Temple–Kato bounds from the top down for a linear rotor in an axial field

(a) A linear rotor has H = L² + V with V = −(1/4) cos²θ + (1/4) cos⁴θ, in units of its rotational constant. E₀ < E₁ < … are its levels with L_z = 2. Starting from a crude lower bound on E₂, enclose E₁ and then E₀.
(b) As in (a), with V = −(1/4) cos²θ + (1/2) cos⁴θ.

Bounds are rounded outwards (lower ones down, upper ones up), and energy variances are rounded up. Gaps and percentages come from the rounded numbers as printed.

(a) Writing ψ = f(θ) sin²θ e^(2iϕ) turns H into −∇² + V on f, where ∇²f = f″ + 5f′ cot θ, with weight sin⁵θ, and V gains the constant 6. With c = cos θ ∈ [−1, 1] and the constant 6 included, V = c⁴/4 − c²/4 + 6.

Without V, level n is n(n + 5). Since
  V − 47/8 = c⁴/4 − c²/4 + 1/8 = (1/8)(c² − 1)² + c⁴/8 ≥ 0
min–max gives E₂ ≥ 14 + 47/8 = 159/8.

Write η for a state's mean energy and σ² for its variance. For χ = c, (H − 12)χ = c⁵/4 − c³/4. Averaging over the normalized measure, ⟨cⁿ⁺²⟩/⟨cⁿ⟩ = (n + 1)/(n + 7) and odd moments vanish, so ⟨c²⟩ = 1/7, ⟨c⁴⟩ = 1/21, ⟨c⁶⟩ = 5/231, ⟨c⁸⟩ = 5/429 and ⟨c¹⁰⟩ = 1/143. Then
  ‖χ‖² = ⟨c²⟩ = 1/7
  (χ, (H − 12)χ) = ⟨c⁶/4 − c⁴/4⟩ = 5/924 − 1/84 = −1/154
  ‖(H − 12)χ‖² = ⟨c¹⁰/16 − c⁸/8 + c⁶/16⟩ = 1/2288 − 5/3432 + 5/3696 = 1/3003
so η₁ = 12 + (−1/154)/(1/7) = 263/22 and σ₁² = (1/3003)/(1/7) − (1/22)² = 5/18876. As (H − E₁)(H − 159/8) ≥ 0, E₁ ≥ 263/22 − (5/18876)/(159/8 − 263/22) > 11.954512.

Now E₁ ≥ 47/4 serves in Temple's inequality for the lowest level. For f = 1, (H − 6)f = c⁴/4 − c²/4. With the same moments,
  (f, (H − 6)f) = ⟨c⁴/4 − c²/4⟩ = 1/84 − 1/28 = −1/42
  ‖(H − 6)f‖² = ⟨c⁸/16 − c⁶/8 + c⁴/16⟩ = 5/6864 − 5/1848 + 1/336 = 1/1001
so η = 6 − 1/42 = 251/42 and σ² = 1/1001 − (1/42)² < 0.000433. Thus E₀ ≥ 251/42 − 0.000433/(47/4 − 251/42) > 5.976115.

Since E₀ ≤ 251/42, also (H − 251/42)(H − E₁) ≥ 0, and χ gives Kato's E₁ ≤ 263/22 + (5/18876)/(263/22 − 251/42) < 11.954590.

So 5.976115 ≤ E₀ ≤ 5.976191, a gap of 0.0013% of the height above the bottom of the well (6.04). Numerically (uncertified) E₀ ≈ 5.9761631. On the same scale the lower bound misses it by 0.00080%, and the upper by 0.00046%. The interval 11.954512 ≤ E₁ ≤ 11.954590, around the numerical 11.9545350, is 0.0013% of the numerical spacing.

(b) With c = cos θ ∈ [−1, 1] and the constant 6 included, V = c⁴/2 − c²/4 + 6.

Without V, level n is n(n + 5). Since
  V − 47/8 = c⁴/2 − c²/4 + 1/8 = (1/8)(c² − 1)² + 3c⁴/8 ≥ 0
min–max gives E₂ ≥ 14 + 47/8 = 159/8.

For χ = c, (H − 12)χ = c⁵/2 − c³/4. Averaging over the normalized measure, ⟨cⁿ⁺²⟩/⟨cⁿ⟩ = (n + 1)/(n + 7) and odd moments vanish, so ⟨c²⟩ = 1/7, ⟨c⁴⟩ = 1/21, ⟨c⁶⟩ = 5/231, ⟨c⁸⟩ = 5/429 and ⟨c¹⁰⟩ = 1/143. Then
  ‖χ‖² = ⟨c²⟩ = 1/7
  (χ, (H − 12)χ) = ⟨c⁶/2 − c⁴/4⟩ = 5/462 − 1/84 = −1/924
  ‖(H − 12)χ‖² = ⟨c¹⁰/4 − c⁸/4 + c⁶/16⟩ = 1/572 − 5/1716 + 5/3696 = 3/16016
so η₁ = 12 + (−1/924)/(1/7) = 1583/132 and σ₁² = (3/16016)/(1/7) − (1/132)² = 71/56628. As (H − E₁)(H − 159/8) ≥ 0, E₁ ≥ 1583/132 − (71/56628)/(159/8 − 1583/132) > 11.992265.

Now E₁ ≥ 59/5 serves in Temple's inequality for the lowest level. For f = 1, (H − 6)f = c⁴/2 − c²/4. With the same moments,
  (f, (H − 6)f) = ⟨c⁴/2 − c²/4⟩ = 1/42 − 1/28 = −1/84
  ‖(H − 6)f‖² = ⟨c⁸/4 − c⁶/4 + c⁴/16⟩ = 5/1716 − 5/924 + 1/336 = 23/48048
so η = 6 − 1/84 = 503/84 and σ² = 23/48048 − (1/84)² = 85/252252. Thus E₀ ≥ 503/84 − (85/252252)/(59/5 − 503/84) > 5.988037.

Since E₀ ≤ 503/84, also (H − 503/84)(H − E₁) ≥ 0, and χ gives Kato's E₁ ≤ 1583/132 + (71/56628)/(1583/132 − 503/84) < 11.992634.

So 5.988037 ≤ E₀ ≤ 5.988096, a gap of 0.00098% of the height above the bottom of the well (6.02). Numerically (uncertified) E₀ ≈ 5.9880853. On the same scale the lower bound misses it by 0.00080%, and the upper by 0.00018%. The interval 11.992265 ≤ E₁ ≤ 11.992634, around the numerical 11.9923719, is 0.0061% of the numerical spacing.